Two-electron density-matrix bounds for phosphorane (PH₅), (8e, 8o)

The model geometry is D3h, with these bond lengths in Å: P–H1, P–H2, P–H4 1.43; P–H3, P–H5 1.49. H is the Coulomb Hamiltonian of 8 electrons in the 8 natural orbitals of a ¹A₁ CASSCF/cc-pVDZ solution, with 6 inner orbitals (4 a₁, 1 b₁, 1 b₂) kept full. This finite model is defined by its integrals in double precision, and its lower bounds say nothing about the continuum.

Orbitals (C2v labels; main atomic weights):
1 (b₂): σ(P–H3, P–H5); P 3p 54%, H3/H5 1s 45%
2 (a₁): σ(P–H1); P 3p 48%, H1 1s 33%
3 (b₁): σ(P–H2, P–H4); H2/H4 1s 50%, P 3p 48%
4 (a₁): σ(P–H); H1/H2/H4 1s 55%, P 3s 23%
5 (a₁): σ*(P–H); H1/H2/H4 1s 41%, P 3s 36%
6 (a₁): σ*(P–H1); P 3p 46%, H1 1s 33%
7 (b₁): σ*(P–H2, P–H4); H2/H4 1s 49%, P 3p 46%
8 (b₂): σ*(P–H3, P–H5); H3/H5 1s 51%, P 3p 37%, non-valence 12%

The determinant Φ with occupations |22220000⟩ lies at −343.5225 hartree. E is H's lowest singlet eigenvalue, in millihartree (mEh) from there, and −E will be called the correlation energy. How closely does each positivity condition bound E, and what does it forbid?

Energy bounds are rounded outwards (lower ones down, upper ones up). The gaps and percentages that follow come from the printed numbers, and are rounded down where marked ≥.

⟨H⟩ is linear in the one- and two-electron density matrices (the moments), so its minimum under conditions that every state obeys is a lower bound, here certified in interval arithmetic. The minimizing moments are called the optimum. With annihilators a, occupations n = a†a and their total N, ⟨B†B⟩ ≥ 0 for any linear combination B of monomials aa (D), a†a† (Q) or a†a (G). For aaa (T1) or a†aa (T2), the three-electron terms cancel in ⟨B†B + BB†⟩ ≥ 0. The moments are spin-invariant, and obey the sum rules ⟨X(N − 8)⟩ = ⟨XS_z⟩ = 0 for X = 1 or a†a. So the 8 electrons form 10 singlet and 18 triplet pairs, as do the 8 holes. The 352 distinct moments fill blocks of these sizes.
operators | A₁ | A₂ | B₁ | B₂
D, Q, spin 0 | 16 | 4 | 8 | 8
D, Q, spin 1 | 8 | 4 | 8 | 8
G, spin 0 | 24 | 8 | 16 | 16
G, spin 1 | 24 | 8 | 16 | 16
T1, spin 1/2 | 52 | 32 | 42 | 42
T1, spin 3/2 | 12 | 16 | 14 | 14
T2, spin 1/2 | 160 | 96 | 128 | 128
T2, spin 3/2 | 64 | 48 | 56 | 56

H couples Φ by V = 103 mEh to a function with occupations |21211100⟩ that lies Δ = 1686 above it, so those two alone reach about Δ/2 − √(V² + Δ²/4) = −6.3. Full CI (492 ¹A₁ functions) gives a state Ψ with the leading weights |22220000⟩ 0.963, |21211100⟩ 0.0057, |22111010⟩ 0.0057, |20220200⟩ 0.0032, |22020020⟩ 0.0032, |02220002⟩ 0.0024 and occupations 1.993, 1.978, 1.978, 1.977, 0.025, 0.021, 0.021, 0.008. Ψ proves E ≤ −53.9522 and is numerically exact, so a lower bound's gap to that is its own slack. Among cheaper upper bounds, CISD (51 functions) gives −52.49, CISDT (159 functions) gives −52.57 and CISDTQ (333 functions) gives −53.9381.

In the ladder, Pauli caps each spin orbital at one electron. An eigenvalue is the least value of a condition's mean square over B with coefficients of norm 1, and the last column has those below −10⁻⁵ of the next two conditions, at each optimum.
conditions | E ≥ | gap | gap over −E | seconds | eigenvalues
D | −1834 | 1780.0478 | 3299% | 0.03 | Q −1.9, G −5.5
D+Pauli | −1272 | 1218.0478 | 2258% | 0.04 | Q −1.0, G −3.7
DQ | −163.7 | 109.7478 | 203% | 0.05 | G −0.63, T1 −0.078
DG | −63.79 | 9.8378 | 18% | 0.07 | Q −0.020, T1 −0.019
DQG | −61.91 | 7.9578 | 15% | 0.09 | T1 −0.0051, T2 −0.0098
DQG+T1 | −55.154 | 1.2018 | 2.2% | 0.2 | T2 −0.0013
DQG+T2 | −54.0062 | 0.0540 | 0.10% | 1.2 | –
DQG+T1+T2 | −54.0062 | 0.0540 | 0.10% | 1.3 | –

D alone lets orbital 4 [σ(P–H)] hold 3.91 electrons, and Pauli closes 32% of the D gap.

The D+Pauli optimum violates Q, for example on orbitals 1 [σ(P–H3, P–H5)] and 4 [σ(P–H)]. For B = a†₁↑a†₄↑, B†B = (1−n₁↑)(1−n₄↑) = 1 − n₁↑ − n₄↑ + n₁↑n₄↑ has the rounded mean 0.000 in Ψ, but −0.914 in that optimum. In all, Q closes 91% of the D+Pauli gap. Imposing this inequality alone gives E ≥ −1237, or 3.2% of the gain from Q. All of Q on these 2 orbitals gives E ≥ −1183, or 8.0% of that gain.

The DQ optimum violates G, for example on orbital 8 [σ*(P–H3, P–H5)]. For B = a†₈↑a₈↓, B†B = (1−n₈↑)n₈↓ = n₈↓ − n₈↑n₈↓ has the mean 0.001 in Ψ, but −0.018 in that optimum. In all, G closes 93% of the DQ gap. Imposing this inequality alone gives E ≥ −160.8, or 2.8% of the gain from G.

The DG optimum violates Q, for example on orbitals 2 [σ(P–H1)], 3 [σ(P–H2, P–H4)] and 6 [σ*(P–H1)]. Take B₁ = a†₆↑a†₆↓, B₂ = a†₃↑a†₃↓ and B₃ = a†₂↑a†₂↓.
rounded mean of | Ψ | DG
B₁†B₁ = (1−n₆↑)(1−n₆↓) = 1 − n₆↑ − n₆↓ + n₆↑n₆↓ | 0.9841 | 0.9851
B₂†B₂ = (1−n₃↑)(1−n₃↓) = 1 − n₃↑ − n₃↓ + n₃↑n₃↓ | 0.0058 | 0.0064
B₃†B₃ = (1−n₂↑)(1−n₂↓) = 1 − n₂↑ − n₂↓ + n₂↑n₂↓ | 0.0058 | 0.0064
B₁†B₂ = a₆↓a₆↑a†₃↑a†₃↓ = a†₃↑a†₃↓a₆↓a₆↑ | −0.0151 | −0.0322
B₁†B₃ = a₆↓a₆↑a†₂↑a†₂↓ = a†₂↑a†₂↓a₆↓a₆↑ | −0.0575 | −0.0681
B₂†B₃ = a₃↓a₃↑a†₂↑a†₂↓ = a†₂↑a†₂↓a₃↓a₃↑ | 0.0023 | −0.0050
For B = B₁ + 6B₂ + 8B₃, the last column gives ⟨B†B⟩ = 0.9851 + 36×0.0064 + 64×0.0064 − 12×0.0322 − 16×0.0681 − 96×0.0050 = −0.3309, against 0.6837 in Ψ. In all, Q closes 19% of the DG gap. Imposing this 3×3 block alone gives E ≥ −63.75, or 2.1% of the gain from Q. All of Q on these 3 orbitals gives E ≥ −63.75, or 2.1% of that gain.

The DQG optimum violates T1, for example on orbitals 2 [σ(P–H1)], 4 [σ(P–H)], 5 [σ*(P–H)], 6 [σ*(P–H1)] and 7 [σ*(P–H2, P–H4)]. Take B₁ = a₇↑a₅↑a₂↓ and B₂ = a₇↑a₆↑a₄↓ (braces are anticommutators).
rounded mean of | Ψ | DQG
{B₁†, B₁} = n₂↓n₅↑n₇↑ + (1−n₂↓)(1−n₅↑)(1−n₇↑) = 1 − n₂↓ − n₅↑ − n₇↑ + n₂↓n₅↑ + n₂↓n₇↑ + n₅↑n₇↑ | 0.0061 | 0.0080
{B₂†, B₂} = n₄↓n₆↑n₇↑ + (1−n₄↓)(1−n₆↑)(1−n₇↑) | 0.0053 | −0.0003
{B₁†, B₂} = [n₇↑ + (1−n₇↑)]a†₂↓a†₅↑a₆↑a₄↓ = a†₂↓a†₅↑a₆↑a₄↓ | 0.0044 | 0.0048
The last column's −0.0003 for B₂ is already impossible, and the cross term makes it worse. For B = B₁ − 2B₂, ⟨B†B + BB†⟩ = 0.0080 − 4×0.0003 − 4×0.0048 = −0.0124, against 0.0097 in Ψ. In all, T1 closes 85% of the DQG gap. Imposing this 2×2 block alone gives E ≥ −61.70, or 3.1% of the gain from T1. All of T1 on these 5 orbitals gives E ≥ −61.15, or 11% of that gain.

The DQG optimum violates T2, for example on orbitals 5 [σ*(P–H)], 6 [σ*(P–H1)] and 7 [σ*(P–H2, P–H4)]. Take B₁ = a†₆↓a₇↑a₅↑ and B₂ = a†₅↓a₇↑a₆↑.
rounded mean of | Ψ | DQG
{B₁†, B₁} = n₅↑(1−n₆↓)n₇↑ + (1−n₅↑)n₆↓(1−n₇↑) = n₆↓ − n₅↑n₆↓ + n₅↑n₇↑ − n₆↓n₇↑ | 0.0053 | 0.0067
{B₂†, B₂} = (1−n₅↓)n₆↑n₇↑ + n₅↓(1−n₆↑)(1−n₇↑) | 0.0051 | 0.0003
{B₁†, B₂} = −[n₇↑ + (1−n₇↑)]a†₅↑a†₅↓a₆↓a₆↑ = −a†₅↑a†₅↓a₆↓a₆↑ | −0.0040 | −0.0047
In the last column the cross term's size exceeds the Cauchy–Schwarz limit √(0.0067×0.0003) = 0.0014. For B = B₁ + 2B₂, ⟨B†B + BB†⟩ = 0.0067 + 4×0.0003 − 4×0.0047 = −0.0109, against 0.0097 in Ψ. In all, T2 closes 99.3% of the DQG gap. Imposing this 2×2 block alone gives E ≥ −61.82, or 1.1% of the gain from T2. All of T2 on these 3 orbitals gives E ≥ −61.74, or 2.2% of that gain.

The DQG+T1 optimum violates T2, for example on orbitals 1 [σ(P–H3, P–H5)], 2 [σ(P–H1)], 3 [σ(P–H2, P–H4)], 4 [σ(P–H)], 5 [σ*(P–H)] and 8 [σ*(P–H3, P–H5)]. Take B₁ = a†₅↓a₈↑a₄↑, B₂ = a†₄↓a₄↑a₁↑, B₃ = a†₂↓a₂↑a₁↑ and B₄ = a†₃↓a₃↑a₁↑, with {B₁†, B₃} = {B₁†, B₄} = 0.
rounded mean of | Ψ | DQG+T1
{B₁†, B₁} = n₄↑(1−n₅↓)n₈↑ + (1−n₄↑)n₅↓(1−n₈↑) = n₅↓ − n₄↑n₅↓ + n₄↑n₈↑ − n₅↓n₈↑ | 0.00787 | 0.00823
{B₂†, B₂} = n₁↑n₄↑(1−n₄↓) + (1−n₁↑)(1−n₄↑)n₄↓ | 0.00718 | 0.00626
{B₃†, B₃} = n₁↑n₂↑(1−n₂↓) + (1−n₁↑)(1−n₂↑)n₂↓ | 0.00530 | 0.00472
{B₄†, B₄} = n₁↑n₃↑(1−n₃↓) + (1−n₁↑)(1−n₃↑)n₃↓ | 0.00530 | 0.00472
{B₁†, B₂} = −[n₄↑ + (1−n₄↑)]a†₄↓a†₈↑a₅↓a₁↑ = −a†₄↓a†₈↑a₅↓a₁↑ | −0.00211 | −0.00202
{B₂†, B₃} = [n₁↑ + (1−n₁↑)]a†₂↓a†₄↑a₄↓a₂↑ = a†₂↓a†₄↑a₄↓a₂↑ | −0.00339 | −0.00304
{B₂†, B₄} = [n₁↑ + (1−n₁↑)]a†₃↓a†₄↑a₄↓a₃↑ = a†₃↓a†₄↑a₄↓a₃↑ | −0.00339 | −0.00304
{B₃†, B₄} = [n₁↑ + (1−n₁↑)]a†₂↑a†₃↓a₃↑a₂↓ = a†₂↑a†₃↓a₃↑a₂↓ | −0.00170 | −0.00169
For B = B₁ + 3B₂ + 3B₃ + 3B₄, the last column gives ⟨B†B + BB†⟩ = 0.00823 + 9×0.00626 + 9×0.00472 + 9×0.00472 − 6×0.00202 − 18×0.00304 − 18×0.00304 − 18×0.00169 = −0.00245, against 0.00259 in Ψ. In all, T2 closes 96% of the DQG+T1 gap. Imposing this 4×4 block alone gives E ≥ −55.138, or 1.4% of the gain from T2. All of T2 on these 6 orbitals gives E ≥ −55.101, or 4.6% of that gain.

The optima's moments, here and above, are uncertified. In this selection, n with no arrow counts both spins, and S is an orbital's spin.
rounded mean of | Ψ | DQG+T1+T2 | DQG+T1 | DQG | DQ
n₁ | 1.993 | 1.993 | 1.992 | 1.987 | 1.953
n₂, n₃ | 1.978 | 1.977 | 1.977 | 1.976 | 1.953
n₄ | 1.977 | 1.977 | 1.976 | 1.975 | 1.953
n₅ | 0.025 | 0.025 | 0.027 | 0.025 | 0.047
n₆, n₇ | 0.021 | 0.021 | 0.021 | 0.024 | 0.047
n₈ | 0.008 | 0.008 | 0.008 | 0.013 | 0.047
a†₆↑a†₆↓a₂↓a₂↑ | −0.057 | −0.058 | −0.059 | −0.069 | −0.154
a†₈↑a†₈↓a₁↓a₁↑ | −0.050 | −0.050 | −0.052 | −0.060 | −0.196
a†₅↑a†₅↓a₄↓a₄↑ | −0.045 | −0.045 | −0.043 | −0.035 | −0.156
S₅·S₆ | −0.006 | −0.006 | −0.005 | −0.004 | −0.004
S₂·S₄ | −0.005 | −0.005 | −0.005 | −0.003 | −0.003

So −54.0062 ≤ E ≤ −53.9522. CISD provably holds at least 52.49/61.91 ≥ 84.7% of the correlation energy by DQG, and 52.49/54.0062 ≥ 97.1% by DQG+T1+T2.